The order of the low levels of He₆¹⁰⁺ (regular hexagon, R = 1.25 bohr)

Two electrons move in the continuum around fixed nuclei: He(1), He(2), He(3), He(4), He(5) and He(6) go round a regular hexagon of side R, where R = 1.25. In atomic units Ĥ = h₁ + h₂ + 1/r₁₂, with h = −∇²/2 − 2/r_He(1) − 2/r_He(2) − 2/r_He(3) − 2/r_He(4) − 2/r_He(5) − 2/r_He(6). Energies omit the nuclear repulsion, 6·4/1.25 + 6·4/2.165 + 3·4/2.5 ≈ 35.085. The point group is D6h, with He(1) at (1.25, 0, 0) and the others placed by symmetry. Levels are numbered 1¹A₁g, 2¹A₁g, … in each sector. How much of their order can be proved?

Bounds are rounded outwards (lower ones down, upper ones up). Gaps come from the printed numbers.

The states of h below −4.3 are counted by the eigenvalues above 1 of its Birman–Schwinger kernel. Expanding that in 1710 Sturmians, with a bound on the rest, shows that eigenvalue number 15 is at most 0.945, so there are only 14: 3×a₁g + 2×e₁u + e₂g + a₂u + b₁u + e₁g + b₂u. Gaussian orbitals |i⟩ approximate those. Bounds on their residuals prove h ≥ Σ eᵢ|i⟩⟨i| − 4.3(1 − P), where P projects on all 14. These are the main ones used below, with their radius about the centre of charge and their e:

orbital | √⟨r²⟩ | e
1a₁g | 1.16 | −8.855
1e₁u | 1.30 | −8.101
1e₂g | 1.42 | −6.918
1a₂u | 1.37 | −5.965
1b₁u | 1.5 | −5.939
2a₁g | 1.4 | −5.854

Without repulsion a configuration has its bare energy, the sum of its e. A state with an electron outside P is only known to lie above −8.855 − 4.3 = −13.155, a ceiling on every bound from these orbitals. Bazley's projection restores part of the repulsion: by Cauchy–Schwarz, 1/r₁₂ is at least the operator that is (Q r₁₂ Q)⁻¹ on a set Q of configurations and 0 elsewhere, so that replacement lowers every level. Here Q holds all 196 products, and the true Ĥ in the same space gives upper bounds (13 s). Each gap is relative to the level's distance below the one-electron ion at −8.854.

level | leading configuration (uncertified) | its bare energy | lower | upper | gap
1¹A₁g | (1a₁g)² 95% | −8.855 − 8.855 = −17.710 | −16.972 | −16.939 | 0.41%
1³E₁u | 1a₁g 1e₁u over 99% | −8.855 − 8.101 = −16.956 | −16.414 | −16.401 | 0.17%
1¹E₁u | 1a₁g 1e₁u 95% | −8.855 − 8.101 = −16.956 | −16.072 | −15.994 | 1.1%
1¹E₂g | (1e₁u)² 80% | −8.101 − 8.101 = −16.202 | −15.610 | −15.593 | 0.25%
1³A₂g | (1e₁u)² 99% | −8.101 − 8.101 = −16.202 | −15.594 | −15.573 | 0.31%
2¹A₁g | (1e₁u)² 92% | −8.101 − 8.101 = −16.202 | −15.385 | −15.283 | 1.6%
1³E₂g | 1a₁g 1e₂g 99% | −8.855 − 6.918 = −15.773 | −15.172 | −15.139 | 0.53%
2¹E₂g | 1a₁g 1e₂g 77% | −8.855 − 6.918 = −15.773 | −14.942 | −14.796 | 2.5%
1³B₁u | 1e₁u 1e₂g 89% | −8.101 − 6.918 = −15.019 | −14.567 | −14.554 | 0.23%
1³B₂u | 1e₁u 1e₂g over 99% | −8.101 − 6.918 = −15.019 | −14.556 | −14.541 | 0.26%
2³E₁u | 1e₁u 1e₂g 99% | −8.101 − 6.918 = −15.019 | −14.406 | −14.363 | 0.78%
1¹B₁u | 1a₁g 1b₁u 55% | −8.855 − 5.939 = −14.794 | −14.403 | −14.377 | 0.47%
2¹E₁u | 1e₁u 1e₂g 91% | −8.101 − 6.918 = −15.019 | −14.297 | −14.168 | 2.4%
1¹B₂u | 1e₁u 1e₂g 97% | −8.101 − 6.918 = −15.019 | −14.269 | −14.169 | 1.9%
1³A₂u | 1a₁g 1a₂u 99% | −8.855 − 5.965 = −14.820 | −14.231 | −14.191 | 0.75%
2³B₁u | 1a₁g 1b₁u 89% | −8.855 − 5.939 = −14.794 | −14.161 | −14.084 | 1.5%
1¹A₂u | 1a₁g 1a₂u 97% | −8.855 − 5.965 = −14.820 | −14.148 | −14.067 | 1.6%
1³A₁g | 1a₁g 2a₁g over 99% | −8.855 − 5.854 = −14.709 | −14.098 | −14.037 | 1.2%
3¹A₁g | 1a₁g 2a₁g 95% | −8.855 − 5.854 = −14.709 | −13.989 | −13.849 | 2.8%

The same calculation puts every other level at −13.825 or above, so exactly 6·1 + 4·2 + 6·3 + 3·6 = 50 states lie lower, counting each level's spin and spatial degeneracy. The proved order is 1¹A₁g < 1³E₁u < 1¹E₁u < {1¹E₂g, 1³A₂g} < 2¹A₁g < 1³E₂g < 2¹E₂g < {1³B₁u, 1³B₂u} < {2³E₁u, 1¹B₁u} < {2¹E₁u, 1¹B₂u, 1³A₂u} < {2³B₁u, 1¹A₂u, 1³A₁g} < 3¹A₁g, with overlapping enclosures in braces. Repulsion puts 1¹B₁u below 1¹B₂u, although 1a₁g 1b₁u starts 0.225 above 1e₁u 1e₂g.

Separate Temple–Lehmann bounds with correlated Gaussians narrow 1¹A₁g to [−16.9442480, −16.9441694], 1³E₁u to [−16.402916, −16.402753], 1¹E₁u to [−16.007313, −16.007006] and 2¹A₁g to [−15.30077, −15.30025].

Where one configuration makes up at least half of both a triplet and a singlet of the same symmetry, the best of these enclosures test Hund's rule. The means are those of the pure configuration in each spin:

configuration | levels | ⟨r₁₂⟩ | ⟨1/r₁₂⟩ | singlet − triplet | lower level
1a₁g 1e₁u | 1³E₁u, 1¹E₁u | 1.97, 1.25 | 0.565, 1.05 | [0.395440, 0.395910] | triplet
1a₁g 1e₂g | 1³E₂g, 2¹E₂g | 1.75, 1.65 | 0.647, 0.886 | [0.197, 0.376] | triplet
1e₁u 1e₂g | 1³B₂u, 1¹B₂u | 2.22, 1.38 | 0.481, 0.888 | [0.272, 0.387] | triplet
1e₁u 1e₂g | 2³E₁u, 2¹E₁u | 1.80, 1.75 | 0.662, 0.859 | [0.066, 0.238] | triplet
1a₁g 1a₂u | 1³A₂u, 1¹A₂u | 1.78, 1.58 | 0.642, 0.792 | [0.043, 0.164] | triplet
1a₁g 1b₁u | 2³B₁u, 1¹B₁u | 1.78, 1.74 | 0.661, 0.819 | [−0.319, −0.216] | singlet
1a₁g 2a₁g | 1³A₁g, 3¹A₁g | 1.69, 1.58 | 0.680, 0.896 | [0.048, 0.249] | triplet